An image state above a polarizable sheet

A sheet with screening length r₀ = 25 gives v = 0.25/z − 0.25∫₀^∞ e^(−t) dt/(z + 12.5t). In atomic units H = −½ d²/dz² + V on the continuum z > 0, with a hard wall at 0 and V = −v. Enclose E, the lowest level.

Bounds are rounded outwards (lower ones down, upper ones up), and coefficients so as to raise the parabola. Gaps and percentages come from the printed numbers.

Near 0, v ≈ 0.25/z − 0.02 ln(7.018/z), and far out v ≈ 3.125/z² − 78.125/z³. Since V ≥ −0.25/z, the Coulomb level with no nodes, n = 1, gives E ≥ −0.25²/(2·1²) = −1/32. V is concave in z², so it lies below the parabola −0.00897 + 0.00001349z² that touches at z = 17. Its frequency is ω = √0.00002698, so E ≤ −0.00897 + 1.5ω ≤ −0.00117.

The positive function ψ = z (z + 5.9)^(−0.59) exp(−0.15z) has
  Hψ/ψ = V − 0.01125 + 0.25/z − 0.1885/(z + 5.9) − 0.46905/(z + 5.9)².
Interval arithmetic shows that this exceeds −0.0116 everywhere, so by Barta's theorem E does too.
Some values, each from the unrounded v:
z | z·v | V | parabola | Hψ/ψ
0.2 | 0.235 | −1.18 | −0.00897 | 0.0179
0.8 | 0.212 | −0.265 | −0.00896 | −0.00219
2 | 0.184 | −0.0919 | −0.00892 | −0.00955
4 | 0.155 | −0.0389 | −0.00875 | −0.0114
6 | 0.137 | −0.0228 | −0.00848 | −0.0115
8 | 0.123 | −0.0153 | −0.00811 | −0.0113
10 | 0.112 | −0.0112 | −0.00762 | −0.0111
20 | 0.0790 | −0.00395 | −0.00357 | −0.0107
40 | 0.0511 | −0.00128 | 0.0126 | −0.0106

Temple's E ≥ ⟨H⟩ − variance/(ρ − ⟨H⟩) needs a floor ρ under all but one level. Counting nodes in a staircase below V gives ρ = −0.0007. The trial φ = z exp(−0.25z) has Hφ = z (−0.03125)exp(−0.25z) + (V + 0.25/z)φ, so ⟨H⟩ ≈ 0.03125 − 0.04091 = −0.00966, the first term being kinetic, with variance 5.93e-5. Subtracting 5.93e-5/0.00896 gives E ≥ −0.0163.

Lehmann's and Ritz's bounds from z (1 + (α − 0.25)z)exp(−αz), with a geometric sequence of α chosen afresh in each row. The moments (uncertified) are Ritz's, and the variance is that of the mixture with the highest Temple bound. Gaps are relative to the binding at the best upper bound.
functions | first α | ratio | ⟨z⟩ | ⟨v⟩ | variance | lower | upper | gap/binding | seconds, given the α
1 | 0.25 | – | 6.00 | 0.0409 | 5.9e-5 | −0.0163 | −0.0096 | 0.61 | 0.01
2 | 0.24 | 1.3 | 7.59 | 0.0307 | 2.5e-6 | −0.01115 | −0.01089 | 0.024 | 0.02
3 | 0.2 | 1.5 | 8.01 | 0.0301 | 1.2e-6 | −0.011019 | −0.010937 | 0.0075 | 0.02
5 | 0.2 | 1.5 | 7.96 | 0.0301 | 2.7e-7 | −0.010966 | −0.010950 | 0.0015 | 0.02
8 | 0.2 | 1.3 | 7.94 | 0.0301 | 1.0e-8 | −0.0109549 | −0.0109538 | 1.0e-4 | 0.03
12 | 0.2 | 1.3 | 7.94 | 0.0301 | 6.1e-10 | −0.010953860 | −0.010953815 | 4.1e-6 | 0.04
17 | 0.1 | 1.3 | 7.94 | 0.0301 | 9.9e-11 | −0.0109538285 | −0.0109538220 | 5.9e-7 | 0.06

So −0.0109538285 ≤ E ≤ −0.0109538220. Half of the variance comes from z < 2.1 with one function, and from z < 0.50 with 17. Relative to the binding energy, the earlier lower bounds fall short of the best upper one by 185% (Coulomb) and 5.9% (Barta). The state is bound by about 298 meV, 0.42 nm above the wall on average.

Some low levels:
level | lower | upper
1 | −0.010954 | −0.010953
2 | −0.000591 | −0.000590
The first two levels' upper bounds give binding energies in the ratio 19, against 4 for 1/z. Two more cases were skipped as too weakly bound.